Magnetization steps of spins 1 on a 10-site fragment of the body-centred cubic lattice

All 10 sites have spin s = 1. H = Σ J Sᵢ·Sⱼ over 14 bonds:
J = 1 on 1–3, 1–5, 2–4, 2–6, 3–7, 3–8, 4–7, 4–9, 4–10, 5–7, 5–8, 5–10, 6–9, 6–10
Bound the lowest energy E(S) of each total spin. With M the total Sᶻ, which M are provably the ground state's in H − hM?

Bounds on E(S) are rounded outwards (lower ones down, upper ones up), and the largest ε is rounded up. Gaps, steps and percentages come from the printed numbers.

The polarized state has E(10) = 14×1 = 14. A magnon Σ uᵢS⁻ᵢ lowers this by ε if εuᵢ = Σⱼ J sⱼ(uᵢ − uⱼ). Here Σⱼ J sⱼ is 2 on {1,2,8,9}, 3 on {3,6,7,10} and 4 on {4,5}, which leads to ε(ε − 2)²(ε − 4)(ε³ − 8ε² + 16ε − 6)(ε³ − 12ε² + 44ε − 50) = 0. The largest ε is the top root of ε³ − 12ε² + 44ε − 50, just under 6.2144. With each spin split into 2s spins 1/2, magnons are bosons whose hard cores and SᶻSᶻ repulsion (J > 0) only raise the energy, so E(10 − k) ≥ 14 − 6.2144k, and ε is the saturation field.

For S = 3, split H − 2M into solvable pieces, whose minima add up to a lower bound. S(A) sums the spins on the sites A, and a ⊗ b → c gives the sizes of two spins and of their sum. M′ is a piece's own M:
  0.25 S₄·S₇ − 0.25M′ is least at 1 ⊗ 1 → 0: 0.25×(−2) − 0.25×0 = −0.5; likewise S₅·S₁₀
  0.25 S₃·S(1,8) − 0.5M′ is least at 1 ⊗ 2 → 1: 0.25×(−3) − 0.5×1 = −1.25; likewise S₆·S(2,9)
  0.25 S₄·S(2,7,9) is least at 1 ⊗ 3 → 2: 0.25×(−4) = −1; likewise S₅·S(1,8,10)
  0.25 S₇·S(3,4) is least at 1 ⊗ 2 → 1: 0.25×(−3) = −0.75; likewise S₁₀·S(5,6)
  0.75 S(3,5)·S(1,7,8) − 1.5M′ is least at 2 ⊗ 3 → 1: 0.75×(−8) − 1.5×1 = −7.5; likewise S(4,6)·S(2,9,10)
  0.25 S(4,5)·S(7,10) − 0.25M′ is least at 2 ⊗ 2 → 0: 0.25×(−6) − 0.25×0 = −1.5
Bonds in several pieces get their full J: 0.75 + 0.25 = 1 on 1–3, 1–5, 3–7, 4–10; 4×0.25 = 1 on 4–7 (and bonds equivalent by symmetry). The pieces' fields total 1.5 + 0.5 = 2 on 1, 2, 3, 6, 8, 9; 1.5 + 2×0.25 = 2 on 4, 5, 7, 10. The sum is −2×0.5 − 2×1.25 − 2×1 − 2×0.75 − 2×7.5 − 1.5 = −23.5, so at M = S, E(S) ≥ −23.5 + 2S.

A moment bound minimizes ⟨H⟩ requiring only ⟨O†O⟩ ≥ 0 for spin polynomials O of a given degree (at degree 3, scalars and vectors on connected sites), and that S² acts as S(S+1) in the moments used. From degree 2 it also uses two facts about a sector's lowest state: ⟨[H, Sᵢ·Sⱼ×Sₖ]⟩ = 0, and ⟨[O, [H, O]]⟩ ≥ 0 for O = Σ c Sᵢ·Sⱼ. At S = 3 the sizes are 17 (<0.1 s), 290 (0.2 s) and 1133 (1 s) moments. Certified bounds on E(S), with the pieces retuned for each S:
S | multiplets | magnons ≥ | pieces ≥ | degree 1 ≥ | degree 2 ≥ | degree 3 ≥ | trial ≤
9 | 9 | 7.785 | 7.333 | −4.829 | 7.663 | 7.785 | 7.786
8 | 45 | 1.571 | 1.500 | −9.987 | 2.098 | 2.267 | 2.283
7 | 155 | −4.644 | −3.800 | −14.535 | −2.759 | −2.568 | −2.531
6 | 405 | −10.858 | −8.500 | −18.488 | −6.958 | −6.764 | −6.717
5 | 837 | −17.072 | −12.334 | −21.858 | −10.537 | −10.351 | −10.290
4 | 1398 | −23.287 | −15.500 | −24.656 | −13.514 | −13.350 | −13.294
3 | 1890 | −29.501 | −17.500 | −26.887 | −15.898 | −15.763 | −15.714
2 | 2025 | −35.716 | −18.000 | −27.439 | −17.641 | −17.611 | −17.607
1 | 1585 | −41.930 | −18.000 | −25.833 | −16.743 | −16.659 | −16.637
0 | 603 | −48.144 | −18.000 | −23.446 | −15.771 | −15.627 | −15.619

Relative to the spectrum's width, about 14 + 17.607 = 31.607, the worst gaps to the trial energies are 103% for magnons (at S = 0), 7.5% for pieces (at S = 0), 40% for degree 1 (at S = 9), 0.78% for degree 2 (at S = 5) and 0.19% for degree 3 (at S = 5).

M = S is lowest wherever its trial energy − hS is below the lower bound − hS′ of every other spin S′. That proves these steps below saturation:
  M = 2 between h = 0 and −15.763 + 17.607 = 1.844
  M = 3 between h = −15.714 + 17.611 = 1.897 and −13.35 + 15.714 = 2.364
  M = 4 between h = −13.294 + 15.763 = 2.469 and −10.351 + 13.294 = 2.943
  M = 5 between h = −10.29 + 13.35 = 3.06 and −6.764 + 10.29 = 3.526
  M = 6 between h = −6.717 + 10.351 = 3.634 and −2.568 + 6.717 = 4.149
  M = 7 between h = −2.531 + 6.764 = 4.233 and 2.267 + 2.531 = 4.798
  M = 8 between h = 2.283 + 2.568 = 4.851 and 7.785 − 2.283 = 5.502
  M = 9 between h = 7.786 − 2.267 = 5.519 and 14 − 7.786 = 6.214
The widest of these, at 1/5 of the full M, spans 30% of the saturation field. With the upper and lower bounds swapped, the same test shows that S = 0 and 1 are never lowest at any h ≥ 0. The graph is bipartite, so Lieb–Mattis gives S = 2 at h = 0 without any numerics.